Two strictly correlated electrons in a Gaussian cloud with a dome-shaped core

In continuous three-dimensional space, two electrons have a density ρ that is the sum of a part ∝ (1 − r²/4) for r < 2, holding 0.5, and a part ∝ exp(−r²/25), holding 1.5. Pairs at distance d repel with w = exp(−d/2)/d. V is the least mean repulsion of any plan, a joint distribution of the two positions with density ρ.

Bounds on the repulsion are rounded outwards (lower ones down, upper ones up). Gaps come from the printed numbers.

The distance is at most r₁ + r₂, with equality on opposite sides of the centre. Its mean is therefore at most ∫rρ ≈ 0.5·1.25 + 1.5·5.642 = 9.088, and as w is falling and convex, V ≥ w(∫rρ) ≥ 0.00116. Convexity also makes it best to match small radii with large ones, since swapping partners brings two distances closer together whenever one pair has both larger radii. With N(r) the mean number within r, the optimal plan has N(r₁) = t and N(r₂) = 2 − t, for t uniform in (0, 1). The two radii meet at r = 4.43.

To bound its energy, cut t into K equal slices. Since w is convex, a pair's mean repulsion in a slice is at least w at its mean distance (Jensen), and at most the chord of w there, drawn across all distances that the positions' ranges allow (w at the least, if they are unbounded). For K = 5, with the chords from unrounded radii:
t | inner radius | outer radius | mean distance | repulsion ≥ | ≤
0 to 0.2 | 0 to 1.14 | 8.36 to ∞ | 0.834 + 9.81 | 0.00045 | 0.00184
0.2 to 0.4 | 1.14 to 1.54 | 7.03 to 8.36 | 1.35 + 7.64 | 0.00124 | 0.00143
0.4 to 0.6 | 1.54 to 2.33 | 6.07 to 7.03 | 1.804 + 6.532 | 0.00185 | 0.00213
0.6 to 0.8 | 2.33 to 3.54 | 5.24 to 6.07 | 2.990 + 5.646 | 0.00154 | 0.00189
0.8 to 1 | 3.54 to 4.43 | 4.43 to 5.24 | 4.00 + 4.83 | 0.00136 | 0.00157

Averaging over the slices, with the last upper bound standing for V in gap/V:
K | V ≥ | V ≤ | gap/V | time
1 | 0.00116 | 0.02469 | 1791% | <0.01 s
2 | 0.00121 | 0.00482 | 275% | <0.01 s
5 | 0.001288 | 0.001772 | 37% | <0.01 s
20 | 0.001311 | 0.001344 | 2.5% | 0.07 s
100 | 0.00131352 | 0.00131515 | 0.12% | 0.1 s
500 | 0.001313645 | 0.001313743 | 0.0075% | 0.5 s

The dual certificate is the Kantorovich potential u, with u′(r) = w′(r + f), where f is the partner's radius, and u(∞) = 0. Then u(r₁) + u(r₂) − w(d) is greatest on the plan, where it equals 0.00806, so V = ∫ρu − 0.00806. Uncertified values:
r | N(r) | f | w(r + f) | u(r) | u(f)
0.4 | 0.010 | 12.3 | 0.00014 | 0.00805 | 0.00015
0.69 | 0.051 | 10.4 | 0.00035 | 0.00801 | 0.00040
1 | 0.142 | 8.93 | 0.00070 | 0.00792 | 0.00085
1.3 | 0.275 | 7.782 | 0.00117 | 0.00775 | 0.00149
1.6 | 0.429 | 6.88 | 0.00170 | 0.00748 | 0.00228
2.3 | 0.597 | 6.08 | 0.00181 | 0.00665 | 0.00322
3.3 | 0.751 | 5.432 | 0.00145 | 0.00566 | 0.00385
4 | 0.899 | 4.84 | 0.00136 | 0.00506 | 0.00437
4.6 | 1.042 | 4.25 | 0.00135 | 0.00456 | 0.00485
5.6 | 1.289 | 3.08 | 0.00150 | 0.00370 | 0.00587
7 | 1.595 | 1.553 | 0.00162 | 0.00216 | 0.00753
8.8 | 1.846 | 1.03 | 0.00075 | 0.00091 | 0.00790